Four particles on a line with contact forces, of masses 1, 1, 1 and ∞

In the 1D continuum (ħ = 1), four particles with masses 1, 1, 1 and ∞ have
H = p₁²/2 + p₂²/2 + p₃²/2 − 4δ(x₁₂) − 2δ(x₁₃) − 3δ(x₁₄) − 2δ(x₂₃) − 3δ(x₂₄) − 3δ(x₃₄).
E is the bottom of the spectrum, with particle 4 fixed, with no exchange symmetry imposed. Here xᵢⱼ = xᵢ − xⱼ.

Final and intermediate bounds are rounded outwards (lower ones down, upper ones up). Percentage gaps come from the printed bounds.

1. Pairs. If the momentum k is conjugate to a separation x, the lowest level of ak² − gδ(x) is −g²/(4a). A sum of such terms is at least the sum of their minima, and repulsions can be dropped. If each particle splits its kinetic energy equally among its pairs, they get a = 1/3, 1/3, 1/6, 1/3, 1/6, 1/6, and E ≥ −(16/(1/3) + 2·4/(1/3) + 3·9/(1/6))/4 = −58.5.

2. Local energy. The kinks of ψ = exp(−(2|x₁₂| + |x₁₃| + 3|x₁₄| + |x₂₃| + 3|x₂₄| + 3|x₃₄|)) cancel every δ. With the particles in a given order, ψ decays along each gap at a rate that sums the coefficients across it. Let Q = Σ (change of rate at a particle)²/(its mass). With rates in units of 1, Hψ/ψ = −(1/2)Q. Up to symmetry the orders are
1234: rates 6, 8, 9; Q = 6² + 2² + 1² = 41
1243: rates 6, 8, 5; Q = 6² + 2² + 5² = 65
1324: rates 6, 9, 9; Q = 6² + 3² = 45
1342: rates 6, 9, 6; Q = 6² + 3² + 6² = 81
1423: rates 6, 9, 5; Q = 6² + 4² + 5² = 77
3124: rates 5, 9, 9; Q = 5² + 4² = 41
By Barta's inequality the worst order, 1342, gives E ≥ −(1/2)·81 = −40.5.

3. The same ψ as a trial state. An order's weight is its relative multiplicity (1 unless marked) over the product of its rates:
Σ weights = 1/432 + 1/240 + 1/486 + 1/324 + 1/270 + 1/405 = 173/9720 ≤ 0.017799,
Σ weights·Q = 41/432 + 65/240 + 45/486 + 81/324 + 77/270 + 41/405 = 3547/3240 ≥ 1.0947,
so E ≤ −(1/2)·1.0947/0.017799 ≤ −30.75.

Result: −40.5 ≤ E ≤ −30.75. Relative to the trial state's total binding, 30.75, the gaps are 90.2% (equal shares) and 31.7% (local energy). Orders equivalent to 1342 hold 17.3% of ψ², and those equivalent to 1243, with the largest weight, hold 23.4%.

The same argument bounds each pair of fragments. Their largest Q add up to one of these values, each shown for one split:
234 and 1: 4² + 4² = 32
124 and 3: 5² + 5² = 50
123 and 4: 3² + 3² = 18
34 and 12: 3² + 2² + 2² = 17
24 and 13: 3² + 1² + 1² = 11
So the break-up threshold is at least −(1/2)·50 = −25, and the cluster is bound by at least 5.75.

Second case. Four particles with masses 1, 1, 1 and ∞ have
H = p₁²/2 + p₂²/2 + p₃²/2 − δ(x₁₂) − 2δ(x₁₃) − 3δ(x₁₄) − 2δ(x₂₃) − 3δ(x₂₄) − 2δ(x₃₄).

1. Pairs. If each particle splits its kinetic energy equally among its pairs, they get a = 1/3, 1/3, 1/6, 1/3, 1/6, 1/6, and E ≥ −(1/(1/3) + 2·4/(1/3) + 2·9/(1/6) + 4/(1/6))/4 = −39.75.

2. Local energy. The kinks of ψ = exp(−(1/2)(|x₁₂| + 2|x₁₃| + 6|x₁₄| + 2|x₂₃| + 6|x₂₄| + 4|x₃₄|)) cancel every δ. With rates in units of 1/2, Hψ/ψ = −(1/8)Q. Up to symmetry the orders are
1234: rates 9, 16, 16; Q = 9² + 7² = 130
1243: rates 9, 16, 8; Q = 9² + 7² + 8² = 194
1324: rates 9, 13, 16; Q = 9² + 4² + 3² = 106
1342: rates 9, 13, 9; Q = 9² + 4² + 9² = 178
1423: rates 9, 13, 8; Q = 9² + 5² + 8² = 170
3124: rates 8, 13, 16; Q = 8² + 5² + 3² = 98
By Barta's inequality the worst order, 1243, gives E ≥ −(1/8)·194 = −24.25.

3. The same ψ as a trial state.
Σ weights = 1/2304 + 1/1152 + 1/1872 + 1/1053 + 1/936 + 1/1664 ≤ 0.0044553,
Σ weights·Q = 130/2304 + 194/1152 + 106/1872 + 178/1053 + 170/936 + 98/1664 ≥ 0.69100,
so E ≤ −(1/8)·0.69100/0.0044553 ≤ −19.38.

Result: −24.25 ≤ E ≤ −19.38. Relative to the trial state's total binding, 19.38, the gaps are 105% (equal shares) and 25.1% (local energy). Orders equivalent to 1243 hold 19.5% of ψ², and those equivalent to 1423, with the largest weight, hold 24.0%.

The same argument bounds each pair of fragments. Their largest Q add up to one of these values, each shown for one split:
234 and 1: 8² + 6² = 100
124 and 3: 7² + 7² = 98
123 and 4: 3² + 1² + 4² = 26
34 and 12: 4² + 1² + 1² = 18
24 and 13: 6² + 2² + 2² = 44
So the break-up threshold is at least −(1/8)·100 = −12.5, and the cluster is bound by at least 6.88.

Third case. Four particles with masses 1, 1, 1 and ∞ have
H = p₁²/2 + p₂²/2 + p₃²/2 − 6δ(x₁₂) − δ(x₁₃) − δ(x₂₃) − 6δ(x₃₄).

1. Pairs. If each particle splits its kinetic energy equally among its attractive pairs, they get a = 1/2, 5/12, 5/12, 1/6, and E ≥ −(36/(1/2) + 2/(5/12) + 36/(1/6))/4 = −73.2.

2. Local energy. The kinks of ψ = exp(−(1/2)(6|x₁₂| + |x₁₃| + |x₂₃| + 12|x₃₄|)) cancel every δ. With rates in units of 1/2, Hψ/ψ = −(1/8)Q. Up to symmetry the orders are
1234: rates 7, 2, 12; Q = 7² + 5² + 10² = 174
1243: rates 7, 2, 14; Q = 7² + 5² + 14² = 270
1324: rates 7, 19, 12; Q = 7² + 12² + 7² = 242
1342: rates 7, 19, 7; Q = 7² + 12² + 7² = 242
1423: rates 7, 19, 14; Q = 7² + 5² + 14² = 270
3124: rates 14, 19, 12; Q = 14² + 5² + 7² = 270
By Barta's inequality a worst order, 1243, gives E ≥ −(1/8)·270 = −33.75.

3. The same ψ as a trial state.
Σ weights = 1/168 + 1/196 + 1/1596 + 1/931 + 1/1862 + 1/3192 = 2/147 ≤ 0.013606,
Σ weights·Q = 174/168 + 270/196 + 242/1596 + 242/931 + 270/1862 + 270/3192 = 449/147 ≥ 3.0544,
so E ≤ −(1/8)·3.0544/0.013606 ≤ −28.06.

Result: −33.75 ≤ E ≤ −28.06. Relative to the trial state's total binding, 28.06, the gaps are 161% (equal shares) and 20.3% (local energy). Orders equivalent to 1243 hold 37.5% of ψ², and those equivalent to 1234, with the largest weight, hold 43.75%.

The same argument bounds each pair of fragments. Their largest Q add up to one of these values, each shown for one split:
234 and 1: 1² + 13² = 170
124 and 3: 6² + 6² = 72
123 and 4: 7² + 7² = 98
34 and 12: 12² + 6² + 6² = 216
24 and 13: 1² + 1² = 2
So the break-up threshold is at least −(1/8)·216 = −27, and the cluster is bound by at least 1.06.